Ising triangular-lattice fragment of five spins with a uniform cavity mode

With Pauli matrices X, Y, Z, and no cut-off on the quanta, whose energy is the unit,
H = h + a†a + gV(a + a†), g = 0.3,
h = Z₁ + Z₂ + Z₃ + Z₄ + Z₅ + 0.25(Z₁Z₂ + Z₂Z₃ + Z₂Z₅ + Z₃Z₄ + Z₃Z₅),
V = X₁ + X₂ + X₃ + X₄ + X₅.
Enclose the lowest energy E.

Bounds, which may include a small safety margin, are rounded outwards (lower ones down, upper ones up). Gaps come from the printed numbers.

h has the lowest level −3.750. With |A|² = A†A, dropping |a + gV|² leaves h − 0.09V² ≥ −4.417, where
V² = 5 + 2(X₁X₂ + X₁X₃ + X₁X₄ + X₁X₅ + X₂X₃ + X₂X₄ + X₂X₅ + X₃X₄ + X₃X₅ + X₄X₅).
The bound ignores the commutators
C = [h, V] = 2i(Y₁ + Y₂ + Y₃ + Y₄ + Y₅) + 0.5i(Y₁Z₂ + Z₁Y₂ + Y₂Z₃ + Z₂Y₃ + Y₂Z₅ + Z₂Y₅ + Y₃Z₄ + Z₃Y₄ + Y₃Z₅ + Z₃Y₅),
D = [V, C] = −4(Z₁ + Z₂ + Z₃ + Z₄ + Z₅) + 2(Y₁Y₂ − Z₁Z₂ + Y₂Y₃ − Z₂Z₃ + Y₂Y₅ − Z₂Z₅ + Y₃Y₄ − Z₃Z₄ + Y₃Y₅ − Z₃Z₅),
C†C = 22.5 + 2(Z₁ + Z₄) + 6(Z₂ + Z₃) + 4Z₅ + 0.5(X₁X₂ + Z₁Z₃ + Z₁Z₅ + X₂X₃ + Z₂Z₃ + Z₂Z₄ + X₂X₅ + Z₂Z₅ + X₃X₄ + X₃X₅ + Z₃Z₅ + Z₄Z₅) + 8(Y₁Y₂ + Y₁Y₄ + Y₃Y₄) + 8.5(Y₁Y₃ + Y₁Y₅ + Y₂Y₃ + Y₂Y₄ + Y₂Y₅ + Y₃Y₅ + Y₄Y₅) + 2(Y₁Y₂Z₃ + Z₁Y₂Y₃ + Y₁Z₂Y₄ + Z₁Y₂Y₄ + Y₁Y₂Z₅ + Z₁Y₂Y₅ + Y₁Y₃Z₄ + Y₁Z₃Y₄ + Y₁Y₃Z₅ + Y₁Z₃Y₅ + Y₂Y₃Z₄ + Z₂Y₃Y₄ + Y₂Y₄Z₅ + Z₂Y₄Y₅ + Y₃Y₄Z₅ + Y₃Z₄Y₅) + 4(Y₁Z₂Y₃ + Y₁Z₂Y₅ + Y₂Z₃Y₄ + Y₂Y₃Z₅ + Y₂Z₃Y₅ + Z₂Y₃Y₅ + Z₃Y₄Y₅) + 0.5(Y₁Z₂Y₃Z₄ + Y₁Z₂Z₃Y₄ + Z₁Y₂Y₃Z₄ + Z₁Y₂Z₃Y₄ + Y₁Z₂Y₃Z₅ + Y₁Z₂Z₃Y₅ + Z₁Y₂Y₃Z₅ + Z₁Y₂Z₃Y₅ + Y₂Y₃Z₄Z₅ + Y₂Z₃Y₄Z₅ + Z₂Y₃Z₄Y₅ + Z₂Z₃Y₄Y₅).

Eigenstates have ⟨[H, Va]⟩ = ⟨(C − V)a − gV²⟩ = 0. Adding cg times this and its adjoint turns the square into |a + g(1 − c)V − gcC|², and leaves h − g²[(1 + c²)V² − c(1 − c)D + c²C†C]. Its lowest level, a lower bound on E for any c, is at least −4.386 at c = 0.05, −4.367 at 0.1, −4.360 at 0.15, −4.366 at 0.2 and −4.387 at 0.25 (near the best of eleven values tried, 10 ms in all). For c = 0.15 the operator is
h − 0.092025V² + 0.011475D − 0.002025C†C.

The adiabatic bound works with the coordinate q = (a + a†)/2 instead. The zero-point energy of an oscillator of frequency κ gives a†a ≥ (1 − κ²)q² − (1 − κ)/2, and what is left can be minimized at each q. The lowest level of h + 0.6qV is concave in q, so it lies above its chords, and its slope is at most 3 in size. At q = 0, ±0.25, …, ±1.75 it is at least −3.751, −3.88, −4.193, −4.61, −5.096, −5.633, −6.207, −6.81. With κ = 0.2 the worst piece is −2.948 − 2.148q + 0.96q² − 0.4, at q ≈ 1.119, so E ≥ −4.550. A finer and wider grid gives −4.545 at κ = 0.2, and a coherent state at q = 1.0625 gives E ≤ −4.096.

Ritz gives −3.992 with 1 quantum, −4.109 with 2, −4.202 with 4 and −4.219749 with 8. From below, E ≥ x if every 32×32 pivot Fₙ = h + n − x − (n + 1)g²VFₙ₊₁⁻¹V is positive, where a completed square shows Fₙ ≥ n/2 for large n. With that and Ritz at 21 quanta, E is in [−4.2198308, −4.2198307] (50 ms). Relative to the shift from h's level (≈ 0.470) the gaps are 42% (square), 30% (commutator) and 69% (adiabatic).

uncertified means | h | V² | D | C†C
lowest level at c = 0 | −3.43 | 10.96 | 8.20 | 6.02
at c = 0.15 | −3.37 | 11.58 | 7.98 | 6.69
Ritz state, with ⟨a†a⟩ ≈ 0.81 | −3.20 | 12.20 | 10.17 | 10.79

As g varies, with the lower bounds on the left:
g | square | commutator (c) | adiabatic (κ) | E | coherent state
0.075 | −3.779 | −3.773 (0.25) | −3.787 (0.93) | [−3.766, −3.765] | −3.749
0.15 | −3.872 | −3.847 (0.25) | −3.900 (0.75) | [−3.817, −3.816] | −3.749
0.225 | −4.059 | −4.011 (0.2) | −4.116 (0.45) | [−3.933, −3.932] | −3.771
0.3 | −4.417 | −4.360 (0.15) | −4.545 (0.2) | [−4.220, −4.219] | −4.096
0.45 | −6.306 | −6.213 (0.1) | −6.575 (0.05) | [−6.120, −6.119] | −6.086
0.6 | −9.779 | −9.713 (0.05) | −10.128 (0.05) | [−9.644, −9.643] | −9.629